A two-dimensional donor in a disc with a magnetic field and a flux line: local-energy bounds

In effective atomic units, H = ½(−i∇ + A)² − 2/r acts in the 2D continuum region r < 1.5, with ψ = 0 at r = 1.5. The vector potential A_φ = 2r + (1/3)/r describes a uniform field B = 4 and a line of 1/3 flux quanta at the centre. States go as e^(imφ). The wave function is regular at r = 0. Bound E, the lowest level with m = 0, from both sides. Levels are counted within that sector.

Bounds, including intermediate ones, are rounded outwards (lower ones down, upper ones up). Gaps and shortfalls come from the printed numbers.

Here ½(m/r + A_φ)² = (1/18)/r² + 2/3 + 2r², so the kinetic energy has angular momentum 1/3. The terms 2/3 + 2r² are at least 2/3. Removing the wall at r = 1.5 lowers every level, to the Coulomb level n = 1/3 + 1/2 = 5/6, so E ≥ −2²/(2·(5/6)²) + 2/3 ≥ −2.214. The tangent 2/r ≤ (1/18)/r² + 18 turns the empty cavity's Bessel order 1/3 into 0. That function's first positive zero exceeds 2.404, so E ≥ 2.404²/4.5 − 18 + 2/3 ≥ −16.05.

Put r = 1.5x and write the radial function as r^(1/3) f(x). On 0 < x < 1,
  Hf = [−12x f″ − 20f′ − (72 − 36x − 243x³)f]/(54x).
The boundary condition is f(1) = 0. If f > 0 inside, E lies between the extremes of the local energy e = Hf/f (Barta). For e to stay finite, f needs f′(0) = −(18/5)f(0) (the cusp) and f″(1) = −(5/3)f′(1).

For f = a₀ + a₁x + a₂x² + a₃x³ that means 18a₀ + 5a₁ = 0, a₀ + a₁ + a₂ + a₃ = 0 and 5a₁ + 16a₂ + 33a₃ = 0, so f = 85 − 306x + 339x² − 118x³ = (1 − x)(85 − 221x + 118x²). It has a zero between 0 and 3/4, since f(3/4) = −115/32, and gives no bound.

Degree 5 allows:
  f = (1 − x)(70 − 182x + 207x² − 119x³ + 30x⁴) = 70 − 252x + 389x² − 326x³ + 149x⁴ − 30x⁵,
  f′ = −252 + 778x − 978x² + 596x³ − 150x⁴,
  f″ = 778 − 1956x + 1788x² − 600x³,
  54x·Hf = −4232x + 5952x² + 21110x³ − 73500x⁴ + 102051x⁵ − 80298x⁶ + 36207x⁷ − 7290x⁸,
  e = (−4232 + 1720x + 22830x² − 50670x³ + 51381x⁴ − 28917x⁵ + 7290x⁶)/(3780 − 9828x + 11178x² − 6426x³ + 1620x⁴).
Expand both polynomials in x^j(1 − x)^(6 − j):
j | numerator | denominator | ratio
0 | −4232 | 3780 | −1.120
1 | −23672 | 12852 | −1.842
2 | −32050 | 18738 | −1.710
3 | −26790 | 15606 | −1.717
4 | −9929 | 7830 | −1.268
5 | −3637 | 2214 | −1.643
6 | −598 | 324 | −1.846
The denominators are positive, so f has no other zero and e is a weighted mean of the ratios. Rows 6 and 0, rounded outwards, prove −1.846 ≤ E ≤ −1.119.

Degree 9 does better:
  f = (1 − x)(335 − 871x + 1106x² − 1050x³ + 1018x⁴ − 899x⁵ + 568x⁶ − 215x⁷ + 38x⁸) = 335 − 1206x + 1977x² − 2156x³ + 2068x⁴ − 1917x⁵ + 1467x⁶ − 783x⁷ + 253x⁸ − 38x⁹,
  f′ = −1206 + 3954x − 6468x² + 8272x³ − 9585x⁴ + 8802x⁵ − 5481x⁶ + 2024x⁷ − 342x⁸,
  f″ = 3954 − 12936x + 24816x² − 38340x³ + 44010x⁴ − 32886x⁵ + 14168x⁶ − 2736x⁷,
  54x·Hf = −27636x + 98832x² − 155423x³ + 132210x⁴ − 11277x⁵ − 194292x⁶ + 401216x⁷ − 472563x⁸ + 368325x⁹ − 191637x¹⁰ + 61479x¹¹ − 9234x¹²,
  e = (−27636 + 71196x − 84227x² + 47983x³ + 36706x⁴ − 157586x⁵ + 243630x⁶ − 228933x⁷ + 139392x⁸ − 52245x⁹ + 9234x¹⁰)/(18090 − 47034x + 59724x² − 56700x³ + 54972x⁴ − 48546x⁵ + 30672x⁶ − 11610x⁷ + 2052x⁸).
Expand both polynomials in x^j(1 − x)^(10 − j):
j | numerator | denominator | ratio
0 | −27636 | 18090 | −1.5277
1 | −205164 | 133866 | −1.5326
2 | −687083 | 450468 | −1.5253
3 | −1379097 | 898668 | −1.5346
4 | −1808865 | 1178388 | −1.5350
5 | −1639995 | 1067526 | −1.5363
6 | −1043059 | 681318 | −1.5309
7 | −469316 | 305046 | −1.5385
8 | −142174 | 92772 | −1.5325
9 | −26965 | 17550 | −1.5365
10 | −2486 | 1620 | −1.5346
Rows 7 and 2, rounded outwards, prove −1.5386 ≤ E ≤ −1.5252. Subdivision sharpens that to −1.5351 ≤ E ≤ −1.5276, with e least near x = 0.92.

The next level in the sector is Δ ≈ 7.15 higher. Polynomials fitted to flatten e about a numerical solution's energy, checked exactly, give:
degree | lower | upper | gap/Δ | seconds
5 | −1.64 | −1.15 | 0.069 | 0.007
7 | −1.547 | −1.511 | 0.0050 | 0.01
9 | −1.53157 | −1.53101 | 7.8e-5 | 0.02
11 | −1.531304 | −1.531280 | 3.4e-6 | 0.02
14 | −1.53129223 | −1.53129208 | 2.1e-8 | 0.03

At E ≈ −1.531 the eigenfunction's series begins 1 − 3.6x + 5.90x² − 6.46x³ + 6.29x⁴ − 6.16x⁵, and f/335 begins 1 − 3.6x + 5.90x² − 6.44x³ + 6.17x⁴ − 5.72x⁵. The printed f of degree 9 has ⟨r⟩ ≈ 0.4451, against 0.4452 for the eigenfunction (both uncertified). Its bounds are 0.0010 Δ apart, while its mean energy is only 5.0e-8 Δ above E (from unrounded values). The comparison bounds fall short of the best upper bound by 0.095 Δ (free atom) and 2.0 Δ (inverse-square tangent).

Local-energy bounds on the same level with ∂ψ/∂r = −σψ at r = 1.5:
σ | lower | upper
0 | −1.6066 | −1.6065
0.7 | −1.5912 | −1.5911
7 | −1.5523 | −1.5522
∞ (ψ = 0) | −1.5313 | −1.5312